XY wheel of seven spins with a mode that reaches three spins

With Pauli matrices X, Y, Z, and no cut-off on the quanta, whose energy is the unit,
H = h + a†a + gV(a + a†), g = 0.5,
h = 0.5(X₁X₂ + Y₁Y₂ + X₁X₃ + Y₁Y₃ + X₁X₄ + Y₁Y₄ + X₁X₅ + Y₁Y₅ + X₁X₆ + Y₁Y₆ + X₁X₇ + Y₁Y₇ + X₂X₃ + Y₂Y₃ + X₂X₇ + Y₂Y₇ + X₃X₄ + Y₃Y₄ + X₄X₅ + Y₄Y₅ + X₅X₆ + Y₅Y₆ + X₆X₇ + Y₆Y₇),
V = X₄ + X₆ + X₇.
Enclose the lowest energy E.

Bounds are rounded outwards (lower ones down, upper ones up). Gaps come from the printed numbers.

h has the lowest level −4.271. With |A|² = A†A, dropping |a + gV|² leaves h − 0.25V² ≥ −5.411, where
V² = 3 + 2(X₄X₆ + X₄X₇ + X₆X₇).
The bound ignores the commutators
C = [h, V] = −i(Y₁Z₄ + Y₁Z₆ + Y₁Z₇ + Y₂Z₇ + Y₃Z₄ + Z₄Y₅ + Y₅Z₆ + Y₆Z₇ + Z₆Y₇),
D = [V, C] = −2(Y₁Y₄ + Y₁Y₆ + Y₁Y₇ + Y₂Y₇ + Y₃Y₄ + Y₄Y₅ + Y₅Y₆) − 4(Y₆Y₇ − Z₆Z₇),
C†C = 9 + 2(Y₁Y₂ + Y₁Y₃ + Y₁Y₆ + Y₁Y₇ + Y₂Y₆ + Y₃Y₅ + Z₄Z₇ + Y₅Y₇ + X₆X₇ + Z₆Z₇) + 4(Y₁Y₅ + Z₄Z₆) + 2(Y₁Y₂Z₄Z₇ + Y₁Y₂Z₆Z₇ + Y₁Y₃Z₄Z₆ + Y₁Y₃Z₄Z₇ + Y₁Z₄Y₅Z₇ + Y₁Z₄Y₆Z₇ + Y₁Z₄Z₆Y₇ + Y₁Y₅Z₆Z₇ + Y₂Y₃Z₄Z₇ + Y₂Z₄Y₅Z₇ + Y₂Y₅Z₆Z₇ + Y₃Z₄Y₅Z₆ + Y₃Z₄Y₆Z₇ + Y₃Z₄Z₆Y₇ + Z₄Y₅Y₆Z₇ + Z₄Y₅Z₆Y₇) + 4Y₁Z₄Y₅Z₆.

Eigenstates have ⟨[H, Va]⟩ = ⟨(C − V)a − gV²⟩ = 0. Adding cg times this and its adjoint turns the square into |a + g(1 − c)V − gcC|², and leaves h − g²[(1 + c²)V² − c(1 − c)D + c²C†C]. Its lowest level, a lower bound on E for any c, is at least −5.374 at c = 0.03, −5.355 at 0.05, −5.332 at 0.1, −5.341 at 0.15 and −5.382 at 0.2 (near the best of eleven values tried, 60 ms in all). For c = 0.1 the operator is
h − 0.2525V² + 0.0225D − 0.0025C†C = −0.78 + 0.5(X₁X₂ + X₁X₃ + X₁X₄ + X₁X₅ + X₁X₆ + X₁X₇ + X₂X₃ + Y₂Y₃ + X₂X₇ + X₃X₄ + X₄X₅ + X₅X₆) + 0.495(Y₁Y₂ + Y₁Y₃) + 0.455(Y₁Y₄ + Y₂Y₇ + Y₃Y₄ + Y₄Y₅ + Y₅Y₆) + 0.49Y₁Y₅ + 0.45(Y₁Y₆ + Y₁Y₇) − 0.005(Y₂Y₆ + Y₃Y₅ + Z₄Z₇ + Y₅Y₇) − 0.505(X₄X₆ + X₄X₇) − 0.01(Z₄Z₆ + X₆X₇) + 0.41Y₆Y₇ + 0.085Z₆Z₇ − 0.005(Y₁Y₂Z₄Z₇ + Y₁Y₂Z₆Z₇ + Y₁Y₃Z₄Z₆ + Y₁Y₃Z₄Z₇ + Y₁Z₄Y₅Z₇ + Y₁Z₄Y₆Z₇ + Y₁Z₄Z₆Y₇ + Y₁Y₅Z₆Z₇ + Y₂Y₃Z₄Z₇ + Y₂Z₄Y₅Z₇ + Y₂Y₅Z₆Z₇ + Y₃Z₄Y₅Z₆ + Y₃Z₄Y₆Z₇ + Y₃Z₄Z₆Y₇ + Z₄Y₅Y₆Z₇ + Z₄Y₅Z₆Y₇) − 0.01Y₁Z₄Y₅Z₆.

The adiabatic bound works with the coordinate q = (a + a†)/2 instead. The zero-point energy of an oscillator of frequency κ gives a†a ≥ (1 − κ²)q² − (1 − κ)/2, and what is left can be minimized at each q. The lowest level of h + qV is concave in q, so it lies above its chords, and its slope is at most 3 in size. At q = 0, ±0.25, …, ±1.75 it is at least −4.272, −4.535, −4.952, −5.49, −6.108, −6.77, −7.457, −8.16. With κ = 0.15 the worst piece is −3.335 − 2.748q + 0.9775q² − 0.425, at q ≈ 1.406, so E ≥ −5.692. A finer and wider grid gives −5.689 at κ = 0.15, and a coherent state at q = 1.375 gives E ≤ −5.219.

Ritz gives −4.619 with 1 quantum, −4.885 with 2, −5.166 with 4 and −5.2556 with 8. From below, E ≥ x if every 128×128 pivot Fₙ = h + n − x − (n + 1)g²VFₙ₊₁⁻¹V is positive, where a completed square shows Fₙ ≥ n/2 for large n. With that and Ritz at 23 quanta, E is in [−5.2568010, −5.2568009] (0.6 s). Relative to the shift from h's level (≈ 0.986) the gaps are 16% (square), 7.6% (commutator) and 44% (adiabatic).

uncertified means | h | V² | D | C†C
lowest level at c = 0 | −3.65 | 7.03 | 5.83 | 9.62
at c = 0.1 | −3.57 | 7.34 | 4.93 | 9.55
Ritz state, with ⟨a†a⟩ ≈ 1.8 | −3.41 | 7.74 | 4.27 | 10.25

As g varies, with the lower bounds on the left:
g | square | commutator (c) | adiabatic (κ) | E | coherent state
0.125 | −4.308 | −4.299 (0.2) | −4.387 (0.85) | [−4.292, −4.291] | −4.278
0.25 | −4.437 | −4.401 (0.2) | −4.577 (0.6) | [−4.369, −4.368] | −4.318
0.375 | −4.747 | −4.674 (0.15) | −4.932 (0.3) | [−4.601, −4.600] | −4.514
0.5 | −5.411 | −5.332 (0.1) | −5.689 (0.15) | [−5.257, −5.256] | −5.219
0.75 | −7.926 | −7.872 (0.05) | −8.310 (0.05) | [−7.831, −7.830] | −7.822
1 | −11.742 | −11.705 (0.03) | −12.173 (0.05) | [−11.679, −11.678] | −11.675